Exactly solvable pieces for the spin-2 Heisenberg model on the diamond-decorated face-centred cubic lattice, J = (1, 1)

Spins 2 sit on the infinite face-centred cubic lattice with every bond replaced by a bonded pair of sites, each joined to both its ends. Its 3D cell has 13 sites (A, B1 to B12), and B1(0,−1,0) is B1 shifted by (0,−1,0) cells. Each cell's 30 bonds form two symmetry classes:
class 1, J₁ = 1: A–B1, A–B1(0,−1,0), A–B2, A–B2(0,1,1), A–B3, A–B3(1,0,1), A–B4, A–B4(1,−1,0), A–B5, A–B5(0,0,−1), A–B6, A–B6(1,−1,0), A–B7, A–B7(−1,0,0), A–B8, A–B8(0,1,1), A–B9, A–B9(−1,0,0), A–B10, A–B10(0,0,−1), A–B11, A–B11(1,0,1), A–B12, A–B12(0,−1,0) (making a connected net)
class 2, J₂ = 1: B1–B12, B2–B8, B3–B11, B4–B6, B5–B10, B7–B9 (making dimers)
H = Σ J Sᵢ·Sⱼ counts each bond once, with ħ = 1. Bound the ground-state energy per site, e.

Decimal bounds are rounded outwards (lower ones down, upper ones up). Gaps and percentages come from the printed numbers.

Let cₖ be the mean of ⟨S·S⟩ over class k. The classes have 24/13 and 6/13 bonds per site, so e = (24/13)c₁ + (6/13)c₂. An operator inequality on a small piece, averaged over its symmetry copies, constrains c₁ and c₂ in any state. Minimizing e under such constraints gives a lower bound. A piece's sites are numbered as listed, and a sum of spins shares its letter with its quantum number.

Single bonds allow −6 ≤ c₁, c₂ ≤ 4, so e ≥ −180/13, with the optimum c = (−6, −6).

Stars.
(a) On the three-arm star {B1, A, B12, A(0,1,0)}, K = S₂+S₃+S₄ and T = S₁+K give S₁·K = (1/2)T(T+1) − (1/2)K(K+1) − 3, with minimum −14 at (K, T) = (6, 4) (next −12 at (5, 3), then −10 at (4, 2)). Its bonds 1–2, 1–4 (class 1) and 1–3 (class 2) give 2c₁ + c₂ ≥ −14, which the last optimum's −18 violates.
(b) On the 24-arm star {A, B1, B2, B3, B4, B5, B6, B7, B8, B9, B10, B11, B12, B1(0,−1,0), B5(0,0,−1), B7(−1,0,0), B9(−1,0,0), B10(0,0,−1), B12(0,−1,0), B2(0,1,1), B3(1,0,1), B4(1,−1,0), B6(1,−1,0), B8(0,1,1), B11(1,0,1)}, K = S₂+…+S₂₅ and T = S₁+K give S₁·K = (1/2)T(T+1) − (1/2)K(K+1) − 3, with minimum −98 at (K, T) = (48, 46) (next −96 at (47, 45), then −94 at (46, 44)). Its 24 bonds of class 1 give 24c₁ ≥ −98, which the last optimum's −144 violates.
By (a) and (b), e = (6/13)(2c₁ + c₂) + (1/26)(24c₁) ≥ −84/13 − 49/13 = −133/13, now at c = (−49/12, −35/6).

Simplices.
(c) On the triangle {A, B1, B12}, T = S₁+S₂+S₃ gives S₁·S₂ + S₁·S₃ + S₂·S₃ = (1/2)T(T+1) − 9, with minimum −9 at T = 0 (next −8 at 1, then −6 at 2). Its bonds 1–2, 1–3 (class 1) and 2–3 (class 2) give 2c₁ + c₂ ≥ −9, which the last optimum's −14 violates.
By (b) and (c), e = (1/26)(24c₁) + (6/13)(2c₁ + c₂) ≥ −49/13 − 54/13 = −103/13, now at c = (−49/12, −5/6).

Complete multipartite pieces.
(d) On the square {A, A(1,0,0), B7, B9} (opposite corners first), K = S₁+S₂, L = S₃+S₄ and T = K+L give K·L = (1/2)T(T+1) − (1/2)L(L+1) − (1/2)K(K+1), with minimum −20 at (K, L, T) = (4, 4, 0) (next −19 at (4, 4, 1)). Its four bonds of class 1 give 4c₁ ≥ −20, which the last optimum's −49/3 satisfies.
They gain nothing, as c = (−49/12, −5/6) still satisfies the one inequality kept for these pieces.

Pieces with weighted inner bonds.
(e) On the braced square {A, A(1,0,0), B7, B9}, K = S₁+S₂, L = S₃+S₄ and T = K+L give 4K·L + 5S₃·S₄ = 2T(T+1) + (1/2)L(L+1) − 2K(K+1) − 30, with minimum −60 at (K, L, T) = (4, 3, 1) and (4, 4, 0) (next −56 at (4, 4, 1)). Its bonds 1–3, 1–4, 2–3, 2–4 (class 1) and 3–4 (class 2), counted with their weights, give 16c₁ + 5c₂ ≥ −60, which the last optimum's −139/2 violates.
By (b) and (e), e = (1/65)(24c₁) + (6/65)(16c₁ + 5c₂) ≥ −98/65 − 72/13 = −458/65, now at c = (−49/12, 16/15).

Trial states give upper bounds.
Put B1, B2, B3, B4, B5, B6, B7, B8, B9, B10, B11 and B12 down and A up in every cell. Then 24 of 24 and 0 of 6 bonds are antiparallel, so c = (−4, 4) and e ≤ −72/13 < −5.5384.
On each antiparallel bond, with i up and j down, now apply exp(−2iθ SˣᵢSʸⱼ), and write s = sin θ, u = cos θ. These gates commute, and a partner of spin S shortens a site's mean spin by u^(2S). Summing 2S over a site's partners gives m = 96 (A) and 8 (B1, B2, B3, B4, B5, B6, B7, B8, B9, B10, B11, B12). With g = uᵐ⁻¹, a gated bond's ⟨S·S⟩ is multiplied by gᵢgⱼ + s(gᵢ + gⱼ), and any other's by u^(2S) for each partner that its ends don't share:
  c₁ = −4u¹⁰² − 4su⁷ − 4su⁹⁵
  c₂ = 4
At s = 0.02, c ≈ (−4.0776, 4) and e ≤ −5.6817.

Each row keeps the pieces above it, except in the last column. Gaps run from the exact fractions above to the −5.6817 of the gated state, relative to its magnitude.
pieces added | inequalities kept for these pieces (the strongest for each left side) | e ≥ | gap | e ≥ from these and single bonds
single bonds | 4 | −13.8462 | 144% | −13.8462
stars | 3 | −10.2308 | 80% | −10.2308
simplices | 1 | −7.9231 | 39% | −9.6924
complete multipartite pieces | 1 | −7.9231 | 39% | −12.0000
pieces with weighted inner bonds | 27 | −7.0462 | 24% | −7.3847
The last column also rests on:
  for simplices, e = (12/13)c₁ + (6/13)(2c₁ + c₂) ≥ −72/13 − 54/13 = −126/13
  for complete multipartite pieces, e = (6/13)c₂ + (6/13)(4c₁) ≥ −36/13 − 120/13 = −12
  for pieces with weighted inner bonds, e = (3/26)(−c₂) + (3/26)(16c₁ + 5c₂) ≥ −6/13 − 90/13 = −96/13
Of the inequalities kept in all rows together, 27 aren't printed above, as no bound in the table needs them.

So −7.0462 ≤ e ≤ −5.6817. The gated state leaves slack 0.1376 in (b) and 14.7584 in (e). Multiplied by 1/65 and 6/65, that is 0.2% and 99.8% of the gap of 1.3645. With e ≤ −5.6817, the inequalities above force −4.084 ≤ c₁ ≤ −1.655; c₂ ≥ −5.690.

Varying J₂ alone also uses:
  8c₁ + 5c₂ ≥ −35, from weights 5 (3–4) and 2 (1–3, 1–4, 2–3, 2–4) on the braced square {A, A(1,0,0), B7, B9}
  12c₁ + 5c₂ ≥ −45, from weights 5 (3–4) and 3 (1–3, 1–4, 2–3, 2–4) on the braced square {A, A(1,0,0), B7, B9}
The bound is then a broken line:
J₂ | optimal c | e ≥
0 to 5/4 | (−49/12, 16/15) | −98/13 + (32/65)J₂
5/4 to 5/3 | (−15/4, 0) | −90/13
5/3 to 2 | (−5/2, −3) | −60/13 − (18/13)J₂